The ⁴H terms of g¹³ with a reversed quadrupole force: a test of Hund's first rule by pair counting

13 electrons occupy the 18 states of one l = 4 shell, without spin–orbit coupling. With n_λ the number of pairs of orbital angular momentum λ,
H = 79 n₀ − 100 n₁ − 46 n₂ − 53 n₃ + 23 n₄ + 31 n₅ + 72 n₆ − 2 n₇ − 38 n₈,
scaled and rounded from Coulomb repulsion on a sphere's surface, with the monopole part dropped and the quadrupole part reversed. Bound E, the lowest of the nine ⁴H terms, and compare it with the term that Hund's rules pick.

Bounds are rounded outwards (lower ones down, upper ones up), the certificate's collected terms down, and the distance to Hund's term down. Gaps and percentages come from the printed numbers.

Hund's term ⁶N occurs once and contains the determinant with m = 4, …, −4 up and m = 4, 3, 2, 1 down. That has n₀ = 4/9, n₁ = 13/3, n₂ = 20/9, n₃ ≈ 10.62, n₄ = 4, n₅ ≈ 17.57, n₆ = 52/9, n₇ ≈ 25.48 and n₈ = 68/9, so, from the unrounded numbers, E(⁶N) ≈ −348.42.

Minimizing ⟨H⟩ over mean n_λ ≥ 0, under conditions that every state obeys, bounds E from below. Of the 78 pairs, spin 3/2 makes Y = n₁ + n₃ + n₅ + n₇ = S(S + 1)/2 + 3·13·11/8 = 111/2 triplets. L = 5 fixes X = 2 n₁ + 6 n₂ + 12 n₃ + 20 n₄ + 30 n₅ + 42 n₆ + 56 n₇ + 72 n₈ at 30 + 13·11·20 = 2890. So E ≥ −4301.7, at n₁ = 919/27, n₇ ≈ 21.46 and n₈ = 45/2. The squares of the charge and spin multipoles of rank k ≤ 8 can't be negative: G_k = 13 + 2 Σ R_k n_λ ≥ 0 and G′_k = 39 + 2 (Σ_(λ odd) − 3 Σ_(λ even)) R_k n_λ ≥ 0, with the 6j symbol R_k = 9(−1)^λ{4 4 λ; 4 4 k}. The five holes form pairs too. In a channel of w = 2λ + 1 (singlet) or 3(2λ + 1) (triplet) states, reordering the operators counts h_λ = n_λ + w(1 − 2·13/18) ≥ 0 of them, so n₀ ≥ 4/9, n₁ ≥ 4, n₂ ≥ 20/9, n₃ ≥ 28/3, n₄ ≥ 4, n₅ ≥ 44/3, n₆ ≥ 52/9, n₇ ≥ 20 and n₈ ≥ 68/9. With v particles unpaired (the seniority), the quasi-spin Casimir gives n₀ = (13 − v)(7 − v)/36. The levels divide into 1 with v = 3 and 8 with v = 5, so n₀ ≤ 10/9.

Each step imposes the violated condition that raises the bound most. Only the closest runners-up are named, and bounds come from the unrounded minima.
1. G₈ = 13 + (24310 n₀ − 19448 n₁ + 12376 n₂ − 6188 n₃ + 2380 n₄ − 680 n₅ + 136 n₆ − 17 n₇ + n₈)/12155 is −41.5 there. Imposing G₈ ≥ 0 gives E ≥ −2777.6, at n₂ ≈ 4.65, n₃ ≈ 34.79, n₇ ≈ 20.71 and n₈ ≈ 17.85. In its place, n₅ ≥ 44/3 would give −3125.6, G′₃ (which was −65) would give −3276.4 and G′₁ (which was −117) would give −3315.2.
2. Imposing n₅ ≥ 44/3 gives E ≥ −1990.2, at n₂ ≈ 2.63, n₃ ≈ 29.16, n₅ = 44/3, n₇ ≈ 11.67 and n₈ ≈ 19.87. In its place, n₆ ≥ 52/9 would give −2020.6, G′₂ (which was −27) would give −2174.0 and n₄ ≥ 4 would give −2415.0.
3. G′₂ = 39 − (4620 n₀ − 1309 n₁ + 2649 n₂ − 334 n₃ − 690 n₄ + 665 n₅ − 2373 n₆ + 392 n₇ + 2352 n₈)/770 is −36.7 there. Imposing G′₂ ≥ 0 gives E ≥ −1168.8, at n₂ ≈ 1.37, n₃ ≈ 26.77, n₅ = 44/3, n₆ ≈ 6.27, n₇ ≈ 14.06 and n₈ ≈ 14.86. In its place, n₆ ≥ 52/9 would give −1233.2.
4. Imposing n₀ ≥ 4/9 gives E ≥ −1112.0, at n₀ = 4/9, n₂ ≈ 0.641, n₃ ≈ 27.06, n₅ = 44/3, n₆ ≈ 6.39, n₇ ≈ 13.78 and n₈ ≈ 15.02. In its place, n₄ ≥ 4 would give −1132.2.
5. Imposing n₄ ≥ 4 gives E ≥ −1074.5, at n₀ = 4/9, n₁ ≈ 1.18, n₃ ≈ 23.55, n₄ = 4, n₅ = 44/3, n₆ ≈ 3.89, n₇ ≈ 16.10 and n₈ ≈ 14.16. In its place, G′₁ (which was −63) would give −1106.0.
6. Imposing n₆ ≥ 52/9 gives E ≥ −825.9, at n₀ = 4/9, n₁ ≈ 1.87, n₃ ≈ 21.42, n₄ = 4, n₅ = 44/3, n₆ = 52/9, n₇ ≈ 17.55 and n₈ = 221/18. In its place, G′₁ (which was −45) would give −1070.3.
7. G′₁ = 39 + (60 n₀ − 19 n₁ + 51 n₂ − 14 n₃ + 30 n₄ − 5 n₅ − 3 n₆ + 8 n₇ − 48 n₈)/10 is −33.8 there. Imposing G′₁ ≥ 0 gives E ≥ −815.9, at n₀ = 4/9, n₁ ≈ 6.54, n₂ ≈ 2.56, n₃ ≈ 11.84, n₄ = 4, n₅ = 44/3, n₆ = 52/9, n₇ ≈ 22.45 and n₈ ≈ 9.71. In its place, n₂ ≥ 20/9 would give −817.3.
Now all 25 hold. For a certificate, subtract the conditions with rounded multipliers, collect terms, and give all 78 pairs the lowest coefficient:
H ≥ H − 36.297 G₈ − 54.227 h₅ − 93.449 h₀ − 89.314 h₄ − 130.03 h₆ − 0.29573 G′₁ − 46.005 (Y − 111/2) − 0.72549 (X − 2890)
≥ 6111.951 − 88.818 n₀ − 88.819 n₁ − 88.819 n₂ − 88.819 n₃ − 88.819 n₄ − 88.819 n₅ − 88.818 n₆ − 88.819 n₇ − 88.819 n₈
≥ 6111.951 − 78·88.819 ≥ −816.0. The unrounded certificate, which isn't printed, proves the stronger −815.9.

The best ⁴H vector in 56 determinants, with n_λ ≈ 0.53, 5.58, 2.84, 11.38, 4.28, 15.87, 5.83, 22.67, 9.02, gives E ≤ −628.3. Its excess of 187.7 over −816.0 comes from the certificate's terms (multiplier times value in the unrounded state), led by 36.297·2.21 for G₈ (43%), 54.227·1.20 for h₅ (35%), 89.314·0.281 for h₄ (13%), 93.449·0.0853 for h₀ (4%) and 130.03·0.0515 for h₆ (4%). The linear program (5 ms) leaves a gap of 67% of 279.8, that vector's distance to ⁶N. For O cubic in the fermion operators, O†O + OO† ≥ 0 has no three-body part. These T1 and T2 conditions (0.1 s) raise the bound to −760.1 (gap 47%).
So −411.7 ≤ E − E(⁶N) ≤ −279.8, with the lower bound from the run with T1 and T2, whose own certificate isn't printed. The trial state proves that ⁶N isn't the ground term.

Lower and upper bounds on the lowest term of each of these types, measured from ⁶N:
term | how many | linear program | + T1, T2 | at most
⁴P | 4 | −487.8 | −439.3 | −215.9
⁴D | 6 | −484.9 | −436.9 | −220.1
⁴F | 8 | −480.6 | −431.7 | −199.4
⁴G | 9 | −474.8 | −423.9 | −320.2
⁴H | 9 | −467.5 | −411.7 | −279.8
⁴I | 9 | −458.8 | −394.7 | −252.8
⁴K | 8 | −448.7 | −374.8 | −193.2
⁴L | 7 | −432.9 | −351.7 | −196.8
⁴M | 6 | −410.4 | −325.6 | −191.6